# A lower bound from sets of anticommuting Pauli strings: one C–C σ bond and one lone pair of cysteine with its C2–C3 bond stretched to 2.00 Å

Cysteine (C₃H₇NO₂S, SMILES SCC(N)C(=O)O, with its heavy atoms numbered from the left), with its C2–C3 bond stretched from 1.53 to 2.00 Å. We keep 4 electrons in 3 localized RHF/6-31G orbitals, and freeze the other 60. Filled in the mean field: 1 = σ(C2–C3), 2 = p(S). Empty: 3 = σ*(C2–C3). Only the repulsion integrals that round to at least 20 millihartree in size are kept, and the mean field of the others is included in h.

H = Σ h_pq E_pq + ½ Σ (pq|rs) (E_pq E_rs − δ_qr E_ps), where E_pq = a†_p↑ a_q↑ + a†_p↓ a_q↓. It is defined by these rounded integrals, in units of 10 millihartree, with h_pq = h_qp and (pq|rs) = (qp|rs) = (rs|pq). Any others are zero.
h11 = −150, h22 = −127, h33 = −106, h12 = −4, h13 = −6, h23 = −2
(11|11) = 54, (11|22) = 21, (11|33) = 52, (22|22) = 46, (22|33) = 22, (33|33) = 54
(13|13) = 15
(11|23) = 3, (22|13) = 3, (22|23) = −3, (33|23) = 3
(12|13) = 2

Proved bounds are rounded outwards, and the gaps between them come from the printed numbers. Means, estimates and other approximate numbers below are rounded one at a time, so a list of them can miss its exact total in the last digit, and one that shows as zero may just be small. The bounds and gains that are used to compare choices come from unrounded coefficients, so a proof with rounded ones can differ from them. Choices that are combined are tuned again together, so their gains do not simply add.

The aim is to bound the lowest energy E with two up and two down electrons from below, mainly by using which terms of H anticommute.

## Pauli strings

Give each spin orbital a qubit, and write a string as its 3 up qubits, a dot and its 3 down qubits. The Jordan–Wigner mapping turns an occupation into (1 − Z)/2, and a hop a†_p a_q + a†_q a_p into (XZ…ZX + YZ…ZY)/2, running from p to q. With fixed numbers of up and down electrons, exchanging X and Y in a half that has an even number of each, as all of ours do, leaves a string's mean unchanged, and so does exchanging the two halves, in a ground state that is even or odd under reversing all spins. So we may add up the coefficients of such equivalent strings, and later use whichever of them is convenient. Then E is the mean, in that ground state, of
−257 + 57.5 ZII·III + 61 IZI·III + 12.5 IIZ·III + 10.5 ZZI·III + 18.5 ZIZ·III + 13.5 ZII·ZII + 10.5 ZII·IZI + 26 ZII·IIZ + 11 IZZ·III + 11.5 IZI·IZI + 11 IZI·IIZ + 13.5 IIZ·IIZ − 8 XXI·III − 3 XIX·III − 6 XZX·III − 3 XZX·IZI − ZXX·III − 3 IXX·ZII + 3 IXX·IZI − 3 IXX·IIZ + 4 XXI·XZX + 15 XZX·XZX

Each string P has P² = 1, so 1 ± P = (1 ± P)²/2 is a square. Bounding every string by itself gives E ≥ −257 − 306 = −563.

## A trial state

H is small enough to diagonalize numerically, so we use the ground state and its energy to choose a short trial state, allowing up to nine configurations and 36 determinants in all. For an upper bound, mix these configurations, where |220⟩ means a†_1↑ a†_1↓ a†_2↑ a†_2↓ acting on the vacuum, and so on:
φ1 = |220⟩
φ2 = |022⟩
The determinant |220⟩ has the energy −2·150 − 2·127 + 54 + 46 + 4·21 = −370. By the Slater–Condon rules, the lower triangle of ⟨φi|H + 370|φj⟩ is
φ1: 0
φ2: 15, 92
Take ψ = 20 φ1 − 3 φ2. Then ⟨ψ|H + 370|ψ⟩ = −972 and ⟨ψ|ψ⟩ = 409, so E ≤ −370 − 972/409 ≤ −372.37.

## Using the numbers of electrons

A term c P wastes |c| + c ⟨P⟩, which we work out, like the later slacks and sums of squares, from unrounded means. In ψ, the strings with only Z waste about 146.0, and the others waste 44.6. But the numbers of electrons are fixed, so
M↑ = 1 + ZII·III + IZI·III + IIZ·III
is zero. So we can add ½ (M B + B M) for any B, which is the product M B without the pairs of strings that anticommute. Each string in B adds its coefficient to all its products with a single Z, so it can reduce several of them at once. We can also subtract a product (1 ± P)(1 ± P′) of commuting strings, which is a square, and wastes little if one factor nearly vanishes in ψ. We let B have a constant, each single Z and each hop with a nonzero (pq|rr), and allow every product in which P and P′ are single Z, or are ZZ that share a Z. We expect good multiples to cancel the strings whose signs are wrong for ψ, and to leave large ones with the right sign, as the next step will need those. To find the multiples, we don't use ψ, but look ahead, and tune them for a high bound together with sets of anticommuting strings of any size, with a small penalty on the products. We keep those multiples throughout, though others may suit single strings or pairs better. With multiples that were tuned numerically, together with anticommuting sets, adding
M↑ (−5.75 − 8 ZII·III − 2.5 IZI·III − 0.75 IIZ·III − 13.5 III·ZII − 3 III·IZI − 8 III·IIZ + 3 XZX·III − 3 IXX·III + 3 III·IXX)
and subtracting
8.5(1 + IZI·III)(1 + III·IZI) + (1 − IIZ·III)(1 − III·IIZ) + 4.5(1 + ZIZ·III)(1 + ZII·IIZ)
leaves the constant −288 and these strings.

| string | coefficient | mean in ψ |
| --- | --- | --- |
| ZII·III | 30.25 | −0.96 |
| IZI·III | 32.75 | −1.00 |
| ZIZ·III | 5.25 | −1.00 |
| ZII·IZI | −6 | 0.96 |
| IZZ·III | 7.75 | −0.96 |
| XXI·III | −8 | 0.00 |
| XZX·III | −3 | 0.00 |
| XZX·IZI | −3 | 0.00 |
| ZXX·III | −4 | 0.00 |
| IXX·IZI | 6 | 0.00 |
| XXI·XZX | 4 | 0.00 |
| XZX·XZX | 15 | −0.29 |

The products waste about 0.1. Now the strings with only Z waste about 1.9 and the others 38.6, and bounding each by itself gives E ≥ −288 − 125 = −413.

## Pairs of anticommuting strings

Two strings anticommute when the number of places at which they have different letters, neither of them I, is odd. If all the strings in A = Σ c P anticommute with each other, their cross terms cancel and A² = Σ c². So for any r ≥ √(Σ c²), r + A ≥ (r + A)²/2r ≥ 0, and the whole set costs r in place of Σ |c|. We take r to be that root, rounded up. A small term x that joins a large term z then adds only about x²/2z. So we expect a string whose mean is small to do best with a partner that is large and already has the right sign. A large string can be divided among several sets, and it is best divided in proportion to the sizes of its partners.

Searching numerically through the 44 inequivalent pairs for the best bound, and then dropping any that add little, gives these.

| set | r | slack in ψ |
| --- | --- | --- |
| 14.55 IZI·III − 8 XXI·III | 16.61 | 2.06 |
| −6 ZII·IZI − 3 XZX·III | 6.71 | 0.97 |
| 7.75 IZZ·III − 3 XZX·IZI | 8.32 | 0.91 |
| 7.3 IZI·III − 4 ZXX·III | 8.33 | 1.03 |
| 10.9 IZI·III + 6 IYY·IZI | 12.45 | 1.55 |
| 5.25 ZIZ·III + 4 XXI·XZX | 6.61 | 1.36 |
| 30.25 ZII·III + 15 XZX·XZX | 33.77 | 0.45 |

Hence E ≥ −288 − 16.61 − 6.71 − 8.32 − 8.33 − 12.45 − 6.61 − 33.77 = −380.8.

## Larger sets

The same square shows that the means of anticommuting strings obey the uncertainty relation Σ ⟨P⟩² ≤ 1. The bound above, with its best shares, would be reached if each string had the mean −c/r of its set, or ±1 outside any set. A larger set can help only if those means break the relation. Repeat the numerical search, with sets of any size. Its result includes seven larger sets. The table has the three with the largest r, and for comparison four random sets, cut to their three largest strings. The last column is what each would add alone to the pairs' bound (computed, not proved).

| source | strings | means that reach the bound | their sum of squares | the same sum in ψ | gain |
| --- | --- | --- | --- | --- | --- |
| the search | ZII·III, XXI·XZX, XZX·YYI, XZX·YZY | −0.90, −0.61, −0.61, −0.44 | 1.73 | 1.00 | 1.2 |
| the search | IZI·III, XXI·III, IYY·IZI | −0.88, 0.48, −0.48 | 1.23 | 1.00 | 1.8 |
| the search | IZI·III, ZXX·III, XXI·XZX | −0.88, 0.48, −0.61 | 1.37 | 1.00 | 0.8 |
| random | IZI·III, XXI·III, ZXX·III | −0.88, 0.48, 0.48 | 1.23 | 1.00 | 1.4 |
| random | IZZ·III, XXI·III, XZX·III | −0.93, 0.48, 0.45 | 1.30 | 0.91 | 0.3 |
| random | IZZ·III, XXI·III, XZX·XXI | −0.93, 0.48, −0.61 | 1.47 | 0.91 | 0.5 |
| random | ZXX·III, IZI·IXX, YZY·XZX | 0.48, −0.48, −0.44 | 0.66 | 0.09 | 0.0 |

In full, that search gives these sets.

| set | r | slack in ψ |
| --- | --- | --- |
| 5.25 ZIZ·III − 1.1 XXI·III − 1.5 ZXX·III | 5.57 | 0.32 |
| 23.95 IZI·III − 5 XXI·III + 4.7 IYY·IZI | 24.92 | 0.97 |
| 5.65 IZZ·III − 3 XZX·III + 0.3 XXI·XZX | 6.41 | 1.01 |
| 8.8 IZI·III − 2.5 ZXX·III + 0.4 XXI·XZX | 9.16 | 0.36 |
| −6 ZII·IZI − 3 XZX·IZI − 1.4 III·XXI + 1.3 IZI·IYY + 0.3 XXI·XZX | 6.99 | 1.25 |
| 2.1 IZZ·III − 0.5 XXI·III + 0.1 XZX·XXI + XZX·XZX | 2.39 | 0.09 |
| 30.25 ZII·III + 1.5 XXI·XZX + 1.4 XZX·YYI + 14 XZX·YZY | 33.4 | 0.37 |

Hence E ≥ −288 − 5.57 − 24.92 − 6.41 − 9.16 − 6.99 − 2.39 − 33.4 = −376.84.

## Result

So −376.84 ≤ E ≤ −372.37 is proved for this Hamiltonian. The window is 4.47 wide (about 45 millihartree). Diagonalizing in floating point gives E ≈ −372.41, which isn't part of the proof.

# The same method for one C–N σ bond and one lone pair of azete

Azete (C₃H₃N, SMILES C1=CN=C1, with its heavy atoms numbered from the left). Bond lengths in Å: N–C4 1.27. We keep 4 electrons in 3 localized RHF/6-31G orbitals, and freeze the other 24. Filled in the mean field: 1 = sp(N), 2 = σ(N–C4). Empty: 3 = σ*(N–C4). Only the repulsion integrals that round to at least 20 millihartree in size are kept, and the mean field of the others is included in h.

H = Σ h_pq E_pq + ½ Σ (pq|rs) (E_pq E_rs − δ_qr E_ps), where E_pq = a†_p↑ a_q↑ + a†_p↓ a_q↓. It is defined by these rounded integrals, in units of 10 millihartree, with h_pq = h_qp and (pq|rs) = (qp|rs) = (rs|pq). Any others are zero.
h11 = −234, h22 = −287, h33 = −144, h12 = −17, h13 = −5, h23 = −31
(11|11) = 77, (11|22) = 51, (11|33) = 51, (22|22) = 82, (22|33) = 72, (33|33) = 69
(12|12) = 2, (13|13) = 4, (23|23) = 17
(11|12) = 3, (11|13) = −3, (11|23) = 13, (22|13) = 5, (22|23) = 5, (33|13) = 4, (33|23) = 3
(12|23) = 3, (13|23) = −2

The aim is to bound the lowest energy E with two up and two down electrons from below, mainly by using which terms of H anticommute.

## Pauli strings

Give each spin orbital a qubit, and write a string as its 3 up qubits, a dot and its 3 down qubits. With fixed numbers of up and down electrons, exchanging X and Y in a half that has an even number of each, as all of ours do, leaves a string's mean unchanged, and so does exchanging the two halves, in a ground state that is even or odd under reversing all spins. So we may add up the coefficients of such equivalent strings, and later use whichever of them is convenient. Then E is the mean, in that ground state, of
−445.5 + 96.5 ZII·III + 132.5 IZI·III − 3 IIZ·III + 24.5 ZZI·III + 23.5 ZIZ·III + 19.25 ZII·ZII + 25.5 ZII·IZI + 25.5 ZII·IIZ + 27.5 IZZ·III + 20.5 IZI·IZI + 36 IZI·IIZ + 17.25 IIZ·IIZ − 29 XXI·III − 2 XXZ·III − 3 XXI·ZII − 2 XIX·III − 2 XZX·III + 3 XZX·ZII − 5 XZX·IZI − 4 XZX·IIZ − 28 IXX·III − 13 ZXX·III − 13 IXX·ZII − 5 IXX·IZI − 3 IXX·IIZ + 2 XXI·XXI + 6 XXI·IXX + 4 XZX·XZX − 4 XZX·IXX + 17 IXX·IXX

Bounding every string by itself gives E ≥ −445.5 − 596.5 = −1042.

## A trial state

H is small enough to diagonalize numerically, so we use the ground state and its energy to choose a short trial state, allowing up to nine configurations and 36 determinants in all. For an upper bound, mix these configurations, where |220⟩ means a†_1↑ a†_1↓ a†_2↑ a†_2↓ acting on the vacuum, and so on:
φ1 = |220⟩
φ2 = |202⟩
The determinant |220⟩ has the energy −2·234 − 2·287 + 77 + 82 + 4·51 − 2·2 = −683. By the Slater–Condon rules, the lower triangle of ⟨φi|H + 683|φj⟩ is
φ1: 0
φ2: 17, 269
Take ψ = 20 φ1 − φ2. Then ⟨ψ|H + 683|ψ⟩ = −411 and ⟨ψ|ψ⟩ = 401, so E ≤ −683 − 411/401 ≤ −684.02.

## Using the numbers of electrons

A term c P wastes |c| + c ⟨P⟩, which we work out, like the later slacks and sums of squares, from unrounded means. In ψ, the strings with only Z waste about 214.7, and the others waste 143.3. But the numbers of electrons are fixed, so
M↑ = 1 + ZII·III + IZI·III + IIZ·III
is zero. So we can add ½ (M B + B M) for any B, which is the product M B without the pairs of strings that anticommute. With multiples that were tuned numerically, together with anticommuting sets, adding
M↑ (1.5 − 8.25 ZII·III − 16.25 IZI·III + 13.5 IIZ·III − 10 III·ZII − 20.5 III·IZI − 15.5 III·IIZ + 2 XXI·III + 2 XZX·III + 13 IXX·III + 13 III·IXX)
and subtracting
9.25(1 + ZII·III)(1 + III·ZII) + 1.75(1 − IIZ·III)(1 − III·IIZ)
leaves the constant −466 and these strings.

| string | coefficient | mean in ψ |
| --- | --- | --- |
| ZII·III | 61.25 | −1.00 |
| IZI·III | 97.25 | −1.00 |
| ZIZ·III | 28.75 | −1.00 |
| ZII·IZI | −5 | 1.00 |
| IZZ·III | 24.75 | −1.00 |
| XXI·III | −27 | 0.00 |
| XXI·ZII | −3 | 0.00 |
| XZX·ZII | 3 | 0.00 |
| XZX·IZI | −5 | 0.00 |
| XZX·IIZ | −4 | 0.00 |
| IXX·III | −2 | 0.00 |
| IXX·IZI | 8 | 0.00 |
| IXX·IIZ | 10 | 0.00 |
| XXI·XXI | 2 | 0.00 |
| XXI·IXX | 6 | 0.00 |
| XZX·XZX | 4 | 0.00 |
| XZX·IXX | −4 | 0.00 |
| IXX·IXX | 17 | −0.10 |

The products waste about 0.0. Now the strings with only Z waste about 0.7 and the others 93.3, and bounding each by itself gives E ≥ −466 − 312 = −778.

## Pairs of anticommuting strings

Searching numerically through the 122 inequivalent pairs for the best bound, and then dropping any that add little, gives these.

| set | r | slack in ψ |
| --- | --- | --- |
| 20.45 ZII·III − 8.6 XXI·III | 22.19 | 1.74 |
| 19.15 ZIZ·III − 8 XXI·III | 20.76 | 1.71 |
| 24.75 IZZ·III − 10.4 XXI·III | 26.85 | 2.10 |
| −2.5 ZII·IZI + 3 XZX·ZII | 3.91 | 1.42 |
| 12 ZII·III − 5 XZX·IZI | 13 | 1.00 |
| 9.6 ZII·III − 4 XZX·IIZ | 10.4 | 0.80 |
| 4.8 ZIZ·III − 2 IYY·III | 5.2 | 0.42 |
| 19 IZI·III + 8 IYY·IZI | 20.62 | 1.71 |
| 23.7 IZI·III + 10 IYY·IIZ | 25.73 | 2.15 |
| −2.5 ZII·IZI − 3 ZII·XXI | 3.91 | 1.42 |
| 4.8 ZIZ·III + 2 XXI·XXI | 5.2 | 0.42 |
| 9.6 ZII·III + 4 XZX·XZX | 10.4 | 0.80 |
| 9.6 ZII·III − 4 XZX·IXX | 10.4 | 0.80 |
| 14.2 IZI·III + 6 IYY·XXI | 15.42 | 1.29 |
| 40.35 IZI·III + 17 IYY·IYY | 43.79 | 1.95 |

Hence E ≥ −466 − 22.19 − 20.76 − 26.85 − 3.91 − 13 − 10.4 − 5.2 − 20.62 − 25.73 − 3.91 − 5.2 − 10.4 − 10.4 − 15.42 − 43.79 = −703.78.

## Larger sets

Repeat the numerical search, with sets of any size. Its result includes seven larger sets. The table has the three with the largest r, and for comparison four random sets, cut to their three largest strings. The last column is what each would add alone to the pairs' bound (computed, not proved).

| source | strings | means that reach the bound | their sum of squares | the same sum in ψ | gain |
| --- | --- | --- | --- | --- | --- |
| the search | IZI·III, XXI·III, IYY·IIZ, IYY·XZX, IYY·IXX | −0.92, 0.39, −0.39, 0.39, −0.39 | 1.45 | 1.00 | 6.8 |
| the search | IZI·III, XXI·III, IYY·IZI, IYY·XXI, IYY·IYY | −0.92, 0.39, −0.39, −0.39, −0.39 | 1.45 | 1.00 | 7.4 |
| the search | ZII·III, XXI·III, XZX·IZI, XZX·IXX | −0.92, 0.39, 0.39, 0.39 | 1.30 | 1.00 | 2.7 |
| random | IZI·III, IYY·IIZ, IYY·IXX | −0.92, −0.39, −0.39 | 1.15 | 1.00 | 2.6 |
| random | ZIZ·III, IYY·IZI, IYY·IYY | −0.92, −0.39, −0.39 | 1.15 | 1.00 | 0.6 |
| random | XXI·III, IZI·IYY, IYY·IYY | 0.39, −0.39, −0.39 | 0.45 | 0.01 | 0.0 |
| random | XZX·IIZ, IZI·IXX, YYI·IXX | 0.39, −0.39, −0.39 | 0.45 | 0.00 | 0.0 |

In full, that search gives these sets.

| set | r | slack in ψ |
| --- | --- | --- |
| 28.75 ZIZ·III − 3.9 XXI·III − 2 IYY·III | 29.09 | 0.48 |
| 24.75 IZZ·III − 3.4 XXI·III + 3 XZX·ZII + 1.8 XZX·XZX | 25.23 | 0.48 |
| 36.95 ZII·III − 5.1 XXI·III − 5 XZX·IZI − 1.3 XZX·IXX | 37.66 | 0.71 |
| 24.3 ZII·III − 3.2 XZX·IIZ + 2 XXI·XXI + 2.1 YYI·IYY + 1.8 XZX·YZY − 0.8 YZY·IYY | 24.76 | 0.46 |
| 54.35 IZI·III − 7.8 XXI·III + 10 IYY·IIZ − 1.9 IYY·XZX + 8.9 IYY·IXX | 56.55 | 1.58 |
| −5 ZII·IZI − 0.8 XXI·III − 0.8 XZX·IIZ − 3 ZII·XXI + IZI·IYY + 0.4 XZX·YZY + IYY·IYY | 6.12 | 1.05 |
| 42.9 IZI·III − 6 XXI·III + 7 IYY·IZI + 3.9 IYY·XXI + 7.1 IYY·IYY | 44.63 | 1.24 |

Hence E ≥ −466 − 29.09 − 25.23 − 37.66 − 24.76 − 56.55 − 6.12 − 44.63 = −690.04.

## Result

So −690.04 ≤ E ≤ −684.02 is proved for this Hamiltonian. The window is 6.02 wide (about 60 millihartree). Diagonalizing in floating point gives E ≈ −684.24, which isn't part of the proof.

# The same method for one C–N σ bond and one lone pair of azete with its N–C4 bond stretched to 1.50 Å

Azete (C₃H₃N, SMILES C1=CN=C1, with its heavy atoms numbered from the left), with its N–C4 bond stretched from 1.27 to 1.50 Å. We keep 4 electrons in 3 localized RHF/6-31G orbitals, and freeze the other 24. Filled in the mean field: 1 = sp(N), 2 = σ(N–C4). Empty: 3 = σ*(N–C4). Only the repulsion integrals that round to at least 20 millihartree in size are kept, and the mean field of the others is included in h.

H = Σ h_pq E_pq + ½ Σ (pq|rs) (E_pq E_rs − δ_qr E_ps), where E_pq = a†_p↑ a_q↑ + a†_p↓ a_q↓. It is defined by these rounded integrals, in units of 10 millihartree, with h_pq = h_qp and (pq|rs) = (qp|rs) = (rs|pq). Any others are zero.
h11 = −231, h22 = −242, h33 = −158, h12 = −22, h13 = −6, h23 = −30
(11|11) = 77, (11|22) = 47, (11|33) = 51, (22|22) = 70, (22|33) = 65, (33|33) = 65
(12|12) = 3, (13|13) = 5, (23|23) = 17
(11|13) = −4, (11|23) = 15, (22|12) = 3, (22|13) = 6, (22|23) = 2, (33|12) = 2, (33|13) = 4, (33|23) = 4
(12|13) = 3, (12|23) = 2

The aim is to bound the lowest energy E with two up and two down electrons from below, mainly by using which terms of H anticommute.

## Pauli strings

Give each spin orbital a qubit, and write a string as its 3 up qubits, a dot and its 3 down qubits. With fixed numbers of up and down electrons, exchanging X and Y in a half that has an even number of each, as all of ours do, leaves a string's mean unchanged, and so does exchanging the two halves, in a ground state that is even or odd under reversing all spins. So we may add up the coefficients of such equivalent strings, and later use whichever of them is convenient. Then E is the mean, in that ground state, of
−427.5 + 98.5 ZII·III + 105 IZI·III + 20.5 IIZ·III + 22 ZZI·III + 23 ZIZ·III + 19.25 ZII·ZII + 23.5 ZII·IZI + 25.5 ZII·IIZ + 24 IZZ·III + 17.5 IZI·IZI + 32.5 IZI·IIZ + 16.25 IIZ·IIZ − 37 XXI·III − 2 XXZ·III − 3 XXI·IZI − 2 XXI·IIZ − 4 XIX·III − 2 XZX·III + 4 XZX·ZII − 6 XZX·IZI − 4 XZX·IIZ − 27 IXX·III − 12 ZXX·III − 15 IXX·ZII − 2 IXX·IZI − 4 IXX·IIZ + 3 XXI·XXI + 6 XXI·XZX + 4 XXI·IXX + 5 XZX·XZX + 17 IXX·IXX

Bounding every string by itself gives E ≥ −427.5 − 586.5 = −1014.

## A trial state

H is small enough to diagonalize numerically, so we use the ground state and its energy to choose a short trial state, allowing up to nine configurations and 36 determinants in all. For an upper bound, mix these configurations, where |220⟩ means a†_1↑ a†_1↓ a†_2↑ a†_2↓ acting on the vacuum, and so on:
φ1 = |220⟩
φ2 = |202⟩
φ3 = |022⟩
The determinant |220⟩ has the energy −2·231 − 2·242 + 77 + 70 + 4·47 − 2·3 = −617. By the Slater–Condon rules, the lower triangle of ⟨φi|H + 617|φj⟩ is
φ1: 0
φ2: 17, 175
φ3: 5, 3, 178
Take ψ = 50 φ1 − 5 φ2 − φ3. Then ⟨ψ|H + 617|ψ⟩ = −4417 and ⟨ψ|ψ⟩ = 2526, so E ≤ −617 − 4417/2526 ≤ −618.74.

## Using the numbers of electrons

A term c P wastes |c| + c ⟨P⟩, which we work out, like the later slacks and sums of squares, from unrounded means. In ψ, the strings with only Z waste about 239.8, and the others waste 155.4. But the numbers of electrons are fixed, so
M↑ = 1 + ZII·III + IZI·III + IIZ·III
is zero. So we can add ½ (M B + B M) for any B, which is the product M B without the pairs of strings that anticommute. With multiples that were tuned numerically, together with anticommuting sets, adding
M↑ (−3.25 − 10.25 ZII·III − 11.75 IZI·III − IIZ·III − 9.25 III·ZII − 16.25 III·IZI − 16.25 III·IIZ + 2.25 XXI·III + 12 IXX·III + 4 III·XZX + 15 III·IXX)
and subtracting
10(1 + ZII·III)(1 + III·ZII) + 1.25(1 + IZI·III)(1 + III·IZI)
leaves the constant −465 and these strings.

| string | coefficient | mean in ψ |
| --- | --- | --- |
| ZII·III | 55.75 | −1.00 |
| IZI·III | 71.25 | −0.98 |
| ZIZ·III | 11.75 | −0.98 |
| ZII·IZI | −2 | 0.98 |
| IZZ·III | 11.25 | −1.00 |
| XXI·III | −34.75 | 0.00 |
| XXZ·III | 0.25 | 0.00 |
| XXI·IZI | −3 | 0.00 |
| XXI·IIZ | −2 | 0.00 |
| XIX·III | −4 | 0.00 |
| XZX·III | 2 | 0.00 |
| XZX·ZII | 8 | 0.00 |
| XZX·IZI | −2 | 0.00 |
| IXX·IZI | 13 | 0.00 |
| IXX·IIZ | 11 | 0.00 |
| XXI·XXI | 3 | 0.00 |
| XXI·XZX | 6 | 0.00 |
| XXI·IXX | 4 | 0.00 |
| XZX·XZX | 5 | −0.04 |
| IXX·IXX | 17 | −0.20 |

The products waste about 0.1. Now the strings with only Z waste about 1.7 and the others 111.4, and bounding each by itself gives E ≥ −465 − 267 = −732.

## Pairs of anticommuting strings

Searching numerically through the 152 inequivalent pairs for the best bound, and then dropping any that add little, gives these.

| set | r | slack in ψ |
| --- | --- | --- |
| 43.95 ZII·III − 34.75 XXI·III | 56.03 | 12.11 |
| 4.2 ZIZ·III − 3 XXI·IZI | 5.17 | 1.05 |
| 2.8 ZIZ·III − 2 XXI·IIZ | 3.45 | 0.71 |
| 5 ZII·III − 4 YIY·III | 6.41 | 1.41 |
| 11.25 IZZ·III + 8 XZX·ZII | 13.81 | 2.57 |
| 2.5 ZII·III − 2 XZX·IZI | 3.21 | 0.71 |
| 13.6 IZI·III + 9.6 IYY·IZI | 16.65 | 3.32 |
| 4.75 ZIZ·III + 3.4 IYY·IZI | 5.85 | 1.19 |
| 15.5 IZI·III + 11 IYY·IIZ | 19.01 | 3.82 |
| 4.2 IZI·III + 3 YYI·XXI | 5.17 | 1.07 |
| 8.4 IZI·III + 6 XXI·XZX | 10.33 | 2.10 |
| 4.3 ZII·III + 3.4 XZX·XZX | 5.49 | 1.06 |
| −2 ZII·IZI + 1.6 XZX·XZX | 2.57 | 0.55 |
| 5.6 IZI·III + 4 IYY·XXI | 6.89 | 1.40 |
| 23.95 IZI·III + 17 IYY·IYY | 29.38 | 2.54 |

That leaves, outside any set,
0.25 XXZ·III + 2 XZX·III
whose sizes add up to 2.25, with a slack of about 2.25 in ψ.
Hence E ≥ −465 − 56.03 − 5.17 − 3.45 − 6.41 − 13.81 − 3.21 − 16.65 − 5.85 − 19.01 − 5.17 − 10.33 − 5.49 − 2.57 − 6.89 − 29.38 − 2.25 = −656.67.

## Larger sets

Repeat the numerical search, with sets of any size. Its result includes seven larger sets. The table has the three with the largest r, and for comparison four random sets, cut to their three largest strings. The last column is what each would add alone to the pairs' bound (computed, not proved).

| source | strings | means that reach the bound | their sum of squares | the same sum in ψ | gain |
| --- | --- | --- | --- | --- | --- |
| the search | IZI·III, XXI·III, IYY·IIZ, IYY·IXX | −0.82, 0.62, −0.58, −0.58 | 1.72 | 1.00 | 10.2 |
| the search | ZII·III, XXI·III, XZX·ZII, XZX·XXI, XZX·XZX | −0.78, 0.62, −0.58, −0.58, −0.62 | 2.06 | 1.00 | 7.6 |
| the search | IZI·III, XXI·IIZ, IYY·IZI, XXI·XZX, YYI·IXX, IYY·YYI, IXX·IXX | −0.82, 0.58, −0.58, −0.58, −0.58, −0.58, −0.58 | 2.68 | 1.00 | 9.7 |
| random | IZI·III, XXI·XZX, IYY·YYI | −0.82, −0.58, −0.58 | 1.34 | 0.96 | 1.6 |
| random | IZI·III, YYI·IYY, IXX·IYY | −0.82, −0.58, −0.58 | 1.34 | 1.00 | 2.0 |
| random | XZX·ZII, IXX·IIZ, IXX·IXX | −0.58, −0.58, −0.58 | 1.01 | 0.04 | 0.0 |
| random | IZI·IXX, YZY·XZX, IXX·XXI | −0.58, −0.62, −0.58 | 1.06 | 0.00 | 0.0 |

In full, that search gives these sets.

| set | r | slack in ψ |
| --- | --- | --- |
| 11.25 IZZ·III − 3.5 XXI·III − 4 YIY·III | 12.45 | 1.21 |
| 7.9 ZII·III − 2.4 XXI·III + 2 XZX·III | 8.5 | 0.61 |
| 8.4 ZII·III − 2.5 XXI·III − 2 XZX·IZI + 0.7 XZX·XXI | 9.02 | 0.63 |
| 39.45 ZII·III − 11.9 XXI·III + 8 XZX·ZII + 3.3 XZX·XXI + 5 XZX·XZX | 42.41 | 2.79 |
| 11.75 ZIZ·III − 3 XXI·IZI + 4.4 IYY·IZI + 3 YYI·XXI + 0.7 YYI·IYY + 0.7 IXX·YYI + 2.5 IXX·IXX | 13.52 | 1.52 |
| 24 IZI·III − 2 XXI·IIZ + 8.6 IYY·IZI + 2 XXI·XZX + 1.3 YYI·IXX + 1.3 IYY·YYI + 4.9 IXX·IXX | 26.18 | 1.69 |
| 47.25 IZI·III − 14.45 XXI·III + 11 IYY·IIZ + 9.6 IYY·IXX | 51.53 | 3.32 |

That leaves, outside any set,
−2 ZII·IZI + 0.25 XXZ·III
whose sizes add up to 2.25, with a slack of about 0.29 in ψ.
Hence E ≥ −465 − 12.45 − 8.5 − 9.02 − 42.41 − 13.52 − 26.18 − 51.53 − 2.25 = −630.86.

## Result

So −630.86 ≤ E ≤ −618.74 is proved for this Hamiltonian. The window is 12.12 wide (about 121 millihartree). Diagonalizing in floating point gives E ≈ −618.84, which isn't part of the proof.

# The same method for one C–N σ bond and one lone pair of azete with its N–C4 bond stretched to 2.10 Å

Azete (C₃H₃N, SMILES C1=CN=C1, with its heavy atoms numbered from the left), with its N–C4 bond stretched from 1.27 to 2.10 Å. We keep 4 electrons in 3 localized RHF/6-31G orbitals, and freeze the other 24. Filled in the mean field: 1 = sp(N), 2 = σ(N–C4). Empty: 3 = σ*(N–C4). Only the repulsion integrals that round to at least 20 millihartree in size are kept, and the mean field of the others is included in h.

H = Σ h_pq E_pq + ½ Σ (pq|rs) (E_pq E_rs − δ_qr E_ps), where E_pq = a†_p↑ a_q↑ + a†_p↓ a_q↓. It is defined by these rounded integrals, in units of 10 millihartree, with h_pq = h_qp and (pq|rs) = (qp|rs) = (rs|pq). Any others are zero.
h11 = −225, h22 = −175, h33 = −148, h12 = −12, h13 = −6, h23 = −36
(11|11) = 77, (11|22) = 44, (11|33) = 45, (22|22) = 49, (22|33) = 49, (33|33) = 53
(12|12) = 4, (13|13) = 5, (23|23) = 18
(11|23) = 19, (22|12) = 3, (22|13) = 3, (22|23) = 3, (33|12) = 2, (33|13) = 2
(12|13) = 4

The aim is to bound the lowest energy E with two up and two down electrons from below, mainly by using which terms of H anticommute.

## Pauli strings

Give each spin orbital a qubit, and write a string as its 3 up qubits, a dot and its 3 down qubits. With fixed numbers of up and down electrons, exchanging X and Y in a half that has an even number of each, as all of ours do, leaves a string's mean unchanged, and so does exchanging the two halves, in a ground state that is even or odd under reversing all spins. So we may add up the coefficients of such equivalent strings, and later use whichever of them is convenient. Then E is the mean, in that ground state, of
−378.75 + 102 ZII·III + 68.5 IZI·III + 39 IIZ·III + 20 ZZI·III + 20 ZIZ·III + 19.25 ZII·ZII + 22 ZII·IZI + 22.5 ZII·IIZ + 15.5 IZZ·III + 12.25 IZI·IZI + 24.5 IZI·IIZ + 13.25 IIZ·IIZ − 17 XXI·III − 2 XXZ·III − 3 XXI·IZI − 2 XXI·IIZ − 3 XIX·III − 4 XZX·III − 3 XZX·IZI − 2 XZX·IIZ − 35 IXX·III − 15 ZXX·III − 19 IXX·ZII − 3 IXX·IZI + 4 XXI·XXI + 8 XXI·XZX + 5 XZX·XZX + 18 IXX·IXX

Bounding every string by itself gives E ≥ −378.75 − 521.75 = −900.5.

## A trial state

H is small enough to diagonalize numerically, so we use the ground state and its energy to choose a short trial state, allowing up to nine configurations and 36 determinants in all. For an upper bound, mix these configurations, where |↑↓2⟩ means a†_1↑ a†_2↓ a†_3↑ a†_3↓ acting on the vacuum, and so on:
φ1 = |220⟩
φ2 = |202⟩
φ3 = |↑↓2⟩ − |↓↑2⟩
φ4 = |022⟩
The determinant |220⟩ has the energy −2·225 − 2·175 + 77 + 49 + 4·44 − 2·4 = −506. By the Slater–Condon rules, the lower triangle of ⟨φi|H + 506|φj⟩ is
φ1: 0
φ2: 18, 60
φ3: 0, −16, 152
φ4: 5, 4, −10, 122
Take ψ = 50 φ1 − 14 φ2 − φ3 − 2 φ4. Then ⟨ψ|H + 506|ψ⟩ = −14064 and ⟨ψ|ψ⟩ = 2702, so E ≤ −506 − 14064/2702 ≤ −511.20.

## Using the numbers of electrons

A term c P wastes |c| + c ⟨P⟩, which we work out, like the later slacks and sums of squares, from unrounded means. In ψ, the strings with only Z waste about 256.1, and the others waste 133.2. But the numbers of electrons are fixed, so
M↑ = 1 + ZII·III + IZI·III + IIZ·III
is zero. So we can add ½ (M B + B M) for any B, which is the product M B without the pairs of strings that anticommute. With multiples that were tuned numerically, together with anticommuting sets, adding
M↑ (−27.5 − 14.5 ZII·III − 5.5 IZI·III − 0.5 IIZ·III − 10 III·ZII − 12 III·IZI − 12.5 III·IIZ + 2 XXI·III + 3 XZX·III + 15 IXX·III + 15.75 III·IXX)
and subtracting
9.25(1 + ZII·III)(1 + III·ZII) + 0.25(1 + IZI·III)(1 + III·IZI) + 0.75(1 − IIZ·III)(1 − III·IIZ)
leaves the constant −437 and these strings.

| string | coefficient | mean in ψ |
| --- | --- | --- |
| ZII·III | 31.5 | −1.00 |
| IZI·III | 23 | −0.85 |
| ZIZ·III | 5 | −0.85 |
| IZZ·III | 9.5 | −1.00 |
| XXI·III | −15 | 0.01 |
| XXI·IZI | −3 | 0.01 |
| XXI·IIZ | −2 | −0.01 |
| XZX·III | −1 | 0.00 |
| XZX·IZI | −3 | 0.00 |
| XZX·IIZ | −2 | 0.00 |
| IXX·III | −4.25 | 0.00 |
| IXX·ZII | −3.25 | 0.00 |
| IXX·IZI | 12.75 | 0.00 |
| IXX·IIZ | 15.75 | 0.00 |
| XXI·XXI | 4 | 0.02 |
| XXI·XZX | 8 | 0.00 |
| XZX·XZX | 5 | −0.07 |
| IXX·IXX | 18 | −0.52 |

The products waste about 0.4. Now the strings with only Z waste about 4.2 and the others 87.2, and bounding each by itself gives E ≥ −437 − 166 = −603.

## Pairs of anticommuting strings

Searching numerically through the 120 inequivalent pairs for the best bound, and then dropping any that add little, gives these.

| set | r | slack in ψ |
| --- | --- | --- |
| 15.3 ZII·III − 15 XXI·III | 21.43 | 6.01 |
| 3.1 ZII·III − 3 XXI·IZI | 4.32 | 1.20 |
| 3.1 ZII·III − 3 XZX·IZI | 4.32 | 1.23 |
| 2.1 ZII·III − 2 XZX·IIZ | 2.9 | 0.81 |
| 4.2 IZI·III − 4.25 IYY·III | 5.98 | 2.39 |
| 3.2 IZI·III − 3.25 IYY·ZII | 4.57 | 1.84 |
| 15.6 IZI·III + 15.75 IYY·IIZ | 22.17 | 8.84 |
| 4.1 ZII·III + 4 XXI·XXI | 5.73 | 1.73 |
| 3.8 ZII·III + 3.7 XZX·XXI | 5.31 | 1.52 |
| 4.4 IZZ·III + 4.3 XZX·XXI | 6.16 | 1.78 |
| 5.1 IZZ·III + 5 XZX·XZX | 7.15 | 1.70 |
| 5 ZIZ·III + 5.1 IYY·IXX | 7.15 | 0.24 |
| 12.75 IYY·IZI + 12.9 IYY·IXX | 18.14 | 11.46 |

That leaves, outside any set,
−2 XXI·IIZ − XZX·III
whose sizes add up to 3, with a slack of about 3.02 in ψ.
Hence E ≥ −437 − 21.43 − 4.32 − 4.32 − 2.9 − 5.98 − 4.57 − 22.17 − 5.73 − 5.31 − 6.16 − 7.15 − 7.15 − 18.14 − 3 = −555.33.

## Larger sets

Repeat the numerical search, with sets of any size. Its result includes eight larger sets. The table has the three with the largest r, and for comparison four random sets, cut to their three largest strings. The last column is what each would add alone to the pairs' bound (computed, not proved).

| source | strings | means that reach the bound | their sum of squares | the same sum in ψ | gain |
| --- | --- | --- | --- | --- | --- |
| the search | IZI·III, XXI·III, IYY·IIZ, IYY·IXX | −0.70, 0.70, −0.71, −0.71 | 1.99 | 1.00 | 8.9 |
| the search | ZII·III, XXI·IZI, XZX·IZI, YYI·XXI, YZY·XXI | −0.72, 0.70, 0.70, −0.70, −0.70 | 2.46 | 0.99 | 5.1 |
| the search | ZII·III, XXI·III, XZX·IIZ, XZX·XZX | −0.72, 0.70, 0.70, −0.70 | 1.98 | 1.00 | 4.1 |
| random | IZI·III, IYY·III, XXI·XZX | −0.70, 0.71, −0.70 | 1.49 | 0.73 | 1.7 |
| random | XXI·IIZ, IYY·IIZ, III·IXX | 1.00, −0.71, 0.71 | 2.01 | 0.00 | 1.3 |
| random | IYY·III, IIZ·IXX, YZY·XXI | 0.71, −0.71, −0.70 | 1.50 | 0.00 | 0.9 |
| random | IYY·IZI, III·IXX, YYI·YYI | −0.70, 0.71, −0.70 | 1.49 | 0.00 | 1.1 |

In full, that search gives these sets.

| set | r | slack in ψ |
| --- | --- | --- |
| 3.3 ZIZ·III − 1.3 XXI·III − 4.25 IYY·III | 5.54 | 2.71 |
| −XXI·III + 2.9 IYY·IZI − 0.6 IZI·XZX − 3.25 ZII·IXX + 0.8 XZX·XXI | 4.58 | 4.57 |
| 18.2 ZII·III − 3 XXI·IZI − 2.4 XZX·IZI + 4 YYI·XXI + 3.6 YZY·XXI | 19.37 | 1.30 |
| 13.3 ZII·III − 3.3 XXI·III − 2 XZX·IIZ + 2.9 XZX·XZX | 14.15 | 0.65 |
| 9.5 IZZ·III − 2 XXI·IIZ + 1.8 YYI·XZX + 1.8 XZX·XXI + 2.1 YZY·XZX | 10.26 | 0.66 |
| 7.9 IZI·III − 3 XXI·III + 8.15 IYY·IZI + 5.7 IYY·IXX | 13.06 | 3.32 |
| 1.7 ZIZ·III − 0.6 XXI·III + 1.7 IYY·IZI + 1.2 IYY·IXX | 2.76 | 0.68 |
| 15.1 IZI·III − 5.8 XXI·III + 15.75 IYY·IIZ + 11.1 IYY·IXX | 25.16 | 6.44 |

That leaves, outside any set,
−XZX·III
whose sizes add up to 1, with a slack of about 1.00 in ψ.
Hence E ≥ −437 − 5.54 − 4.58 − 19.37 − 14.15 − 10.26 − 13.06 − 2.76 − 25.16 − 1 = −532.88.

## Result

So −532.88 ≤ E ≤ −511.20 is proved for this Hamiltonian. The window is 21.68 wide (about 217 millihartree). Diagonalizing in floating point gives E ≈ −511.36, which isn't part of the proof.